Seven quantum particles joined as a network of 12 bonds: bounds from springs

Seven distinguishable particles of mass 1 move in the two-dimensional continuum at zero total momentum. They are bonded along 12, 14, 15, 23, 34, 35, 37, 45, 46, 47, 56, 57, and H = Σpᵢ²/2mᵢ + Σ_bonds v(r), with ħ = 1. Bound the ground-state energy E for v = −1/r and v = r³.

Bounds are rounded outwards (lower ones down, upper ones up), and the constants in their formulas in the safe direction. Percentages come from the printed numbers.

If the kinetic energy is at least Σap², with each p conjugate to its bond, then E is at least the sum of the lowest levels e(a) of ap² + v. The naive split divides each particle's 1/2m equally among its bonds. Any springs kr²/2 on the bonds give a split that wastes nothing: if their ground state has ⟨r²⟩ = D on a bond, then a = kD²/2 and p = Σₗ⟨rₗ·r⟩pₗ/⟨r²⟩ (optimized Hall–Post). In the tables D, a and e are rounded down in turn, and sums count each bond of a row. For k = 1 the normal modes' z = ω² solve (z − 6)(z⁵ − 18z⁴ + 122z³ − 388z² + 578z − 322) = 0, and are 1.49, 2.29, 3.16, 4.71, 6, 6.36, so Σω = ΣD ≈ 11.65.
bonds | naive a | D | a
12 | 1/6 + 1/4 = 5/12 | 1.122983 | 0.630545
14, 15 | 1/6 + 1/10 = 4/15 | 0.962615 | 0.463313
23 | 1/4 + 1/8 = 3/8 | 1.100341 | 0.605375
34, 35 | 1/8 + 1/10 = 9/40 | 0.886342 | 0.392801
37 | 1/8 + 1/6 = 7/24 | 0.965709 | 0.466296
45 | 1/10 + 1/10 = 1/5 | 0.816496 | 0.333332
46, 56 | 1/10 + 1/4 = 7/20 | 1.039499 | 0.540279
47, 57 | 1/10 + 1/6 = 4/15 | 0.934046 | 0.436220

For v = −1/r, scaling gives e(a) = −1/a. The best springs obey k ∝ 1/D^(3/2), solved by iteration (0.06 s) and rounded.
bond | naive e | e at k = 1 | tuned k | D | a | e
12 | −2.400 | −1.586 | 0.4 | 1.6676 | 0.5561 | −1.799
14 (×2) | −3.750 | −2.159 | 0.67 | 1.1804 | 0.4667 | −2.143
23 | −2.667 | −1.652 | 0.43 | 1.5938 | 0.5461 | −1.832
34 (×2) | −4.445 | −2.546 | 0.86 | 0.9997 | 0.4297 | −2.328
37 | −3.429 | −2.145 | 0.74 | 1.1055 | 0.4521 | −2.212
45 | −5.000 | −3.001 | 1 | 0.9053 | 0.4097 | −2.441
46 (×2) | −2.858 | −1.851 | 0.55 | 1.3465 | 0.4985 | −2.007
47 (×2) | −3.750 | −2.293 | 0.8 | 1.0500 | 0.4410 | −2.268
Summing over bonds gives E ≥ −43.102 (naive), −26.082 (k = 1) and −25.776 (tuned k). Parabolas α + 1.82 kr²/2 that touch v lie above it, so envelope theory gives Σα + Σω ≤ −19.309 + 9.539 × √1.82, and E ≤ −6.440. A Gaussian with variances sD has ⟨H⟩ ≤ 2.3847/s − 13.892/√s, so E ≤ −20.231 at s = 0.118. Write it as exp(−ρ²/4s). Any function of this hyperradius ρ sees at most −0.79490∇² − 45.040/ρ in 12 dimensions, the operator that reproduces those terms, so E ≤ −21.091.
Thus −25.776 ≤ E ≤ −21.091. Relative to the best upper bound, the three splits fall short by 104%, 24% and 22%, and the envelope misses by 69%. Tuning the springs closes 6% of the gap left at k = 1.

For v = r³, scaling gives e(a) ≥ 2.18746 a^(3/5). The best springs obey k ∝ √D, solved by iteration (0.06 s) and rounded.
bond | naive e | e at k = 1 | tuned k | D | a | e
12 | 1.293 | 1.65870 | 1 | 1.131420 | 0.640055 | 1.67367
14 (×2) | 0.989 | 1.37868 | 0.94 | 0.992835 | 0.463289 | 1.37864
23 | 1.214 | 1.61865 | 0.99 | 1.113146 | 0.613351 | 1.63141
34 (×2) | 0.893 | 1.24865 | 0.9 | 0.924812 | 0.384874 | 1.23347
37 | 1.044 | 1.38400 | 0.94 | 1.000437 | 0.470410 | 1.39131
45 | 0.832 | 1.13153 | 0.87 | 0.854357 | 0.317517 | 1.09900
46 (×2) | 1.165 | 1.51185 | 0.97 | 1.062454 | 0.547472 | 1.52390
47 (×2) | 0.989 | 1.32972 | 0.93 | 0.970131 | 0.437636 | 1.33231
Summing over bonds gives E ≥ 12.455 (naive), 16.73068 (k = 1) and 16.73203 (tuned k). Parabolas α + 2.53 kr²/2 that touch v lie below it, so envelope theory gives Σα + Σω ≥ −3.003 + 11.313 × √2.53, and E ≥ 14.991. A Gaussian with variances sD has ⟨H⟩ ≤ 2.8285/s + 45.221 s^(3/2), so E ≤ 16.802 at s = 0.281. Functions of its hyperradius see at most −0.94284∇² + 1.0253 ρ³ in 12 dimensions, so E ≤ 16.782.
Thus 16.73203 ≤ E ≤ 16.782. Relative to the best upper bound, the three splits fall short by 26%, 0.31% and 0.30%, and the envelope misses by 11%. Tuning the springs closes 3% of the gap left at k = 1.